Ground state of a quantum tree with seven Dirichlet ends

The wires are AB, AC, BD, BE, DF, DG, EH, AO, BO, EO, FO, FO, GO, GO of length 1. On each, the Hamiltonian is −d²/dx². At an end marked O, ψ = 0. At the vertices A to H, ψ is continuous and its outgoing slopes add up to zero. Bound the lowest level λ₁.

Bounds are rounded outwards (lower ones down, upper ones up), and the tabulated energies are rounded up. Gaps come from the printed bounds.

The total length is 14, and cutting AC or EH would isolate a part from O, so rearrangement onto an interval with one free end gives λ₁ ≥ π²/784 ≥ 0.0125.

The torsion function w solves −w″ = 1. Its vertex values, named after the vertices, obey Σ(own − neighbour's)/ℓ = Σℓ/2, summed over a vertex's wires, of lengths ℓ:

6A − 2B − 2C = 3
−A + 4B − D − E = 2
−2A + 2C = 1
−2B + 6D − 2F − 2G = 3
−2B + 6E − 2H = 3
−2D + 6F = 3
−2D + 6G = 3
−2E + 2H = 1

So (A, B, C, D, E, F, G, H) = (143, 142, 179, 138, 143, 82, 82, 179)/72.

wire | ℓ | w, with x from the first end | maximum | ∫w | ∫w²
AB | 1 | 143/72 + 35x/72 − x²/2 | 2.104 at x = 35/72 | 33/16 | 4.2553
AC | 1 | 143/72 + x − x²/2 | 2.486 at C | 2.3194 | 5.4020
BD | 1 | 71/36 + 4x/9 − x²/2 | 2.071 at x = 4/9 | 73/36 | 4.1135
BE | 1 | 71/36 + 37x/72 − x²/2 | 2.104 at x = 37/72 | 33/16 | 4.2553
DF | 1 | 23/12 − 5x/18 − x²/2 | 23/12 at D | 29/18 | 2.6475
DG | 1 | 23/12 − 5x/18 − x²/2 | 23/12 at D | 29/18 | 2.6475
EH | 1 | 143/72 + x − x²/2 | 2.486 at H | 2.3194 | 5.4020
AO | 1 | 143/72 − 107x/72 − x²/2 | 1.986 at A | 1.0764 | 1.4887
BO | 1 | 71/36 − 53x/36 − x²/2 | 71/36 at B | 1.0694 | 1.4692
EO | 1 | 143/72 − 107x/72 − x²/2 | 1.986 at E | 1.0764 | 1.4887
FO | 1 | 41/36 − 23x/36 − x²/2 | 41/36 at F | 0.6528 | 0.5356
FO | 1 | 41/36 − 23x/36 − x²/2 | 41/36 at F | 0.6528 | 0.5356
GO | 1 | 41/36 − 23x/36 − x²/2 | 41/36 at G | 0.6528 | 0.5356
GO | 1 | 41/36 − 23x/36 − x²/2 | 41/36 at G | 0.6528 | 0.5356

For a positive function, the least value of −w″/w is a lower bound (Barta), so λ₁ ≥ 1/max w ≥ 0.4022. As a trial state, w gives λ₁ ≤ ∫w/∫w² ≈ 19.847/35.312, at most 0.5621.

A bound on λ₂ comes from the trace of the Green function. Between vertices it is the inverse R of the conductance matrix, and 72R has the lower triangle

A: 43
B: 14 28
C: 43 14 115
D: 6 12 6 36
E: 7 14 7 6 43
F: 2 4 2 12 2 28
G: 2 4 2 12 2 4 28
H: 7 14 7 6 43 2 2 115

Setting ψ = 0 at all vertices lowers no level, and reduces Σ1/λₙ by T = Σℓ(Rᵤᵤ + Rᵤᵥ + Rᵥᵥ)/3 = (85 + 201 + 76 + 85 + 76 + 76 + 201 + 43 + 28 + 43 + 28 + 28 + 28 + 28)/216 = 19/4. It leaves the lowest levels π² and π². So 1/λ₁ ≤ T + 1/π², or λ₁ ≥ 0.2061, and 1/λ₂ ≤ T + 2/π² − 1/0.5621, or λ₂ ≥ 0.315. That fails to clear 0.5621.

Grounding one more vertex (ψ = 0 there) gives a lowest level of at most λ₂. The new torsion function peaks at 93/43 for A, 3/2 for B, 2.335 for C, 13/6 for D, 93/43 for E, 101/42 for F, 101/42 for G and 2.335 for H. With B grounded it has A = 1, C = 3/2, D = 15/14, E = 1, F = 6/7, G = 6/7, H = 3/2 and peaks at C and at H, so Barta gives λ₂ ≥ 0.666.

With more digits, the energy of w is 19.8472/35.3123 ≈ 0.56205, and its variance is 14/35.3123 − 0.56205² ≈ 0.08056. Temple's bound is 0.56205 − 0.08056/(0.666 − 0.56205), which leaves nothing. Each further step solves −v″ = w and replaces w by v. The table gives its energy and variance, and Temple's bound both with λ₂ ≥ 0.666 and with λ₂ ≥ 0.912, which an exact count of levels proves.

step | upper | variance | lower, with 0.666 | with 0.912 | smaller gap/upper | time so far
1 | 0.5621 | 0.08056 | no bound | 0.3318 | 41% | <1 ms
2 | 0.53767 | 0.003284 | 0.5120 | 0.5288 | 1.6% | 2 ms
3 | 0.5337 | 0.000681 | 0.5285 | 0.5318 | 0.36% | 3 ms
4 | 0.53279 | 0.00016 | 0.53158 | 0.53236 | 0.081% | 5 ms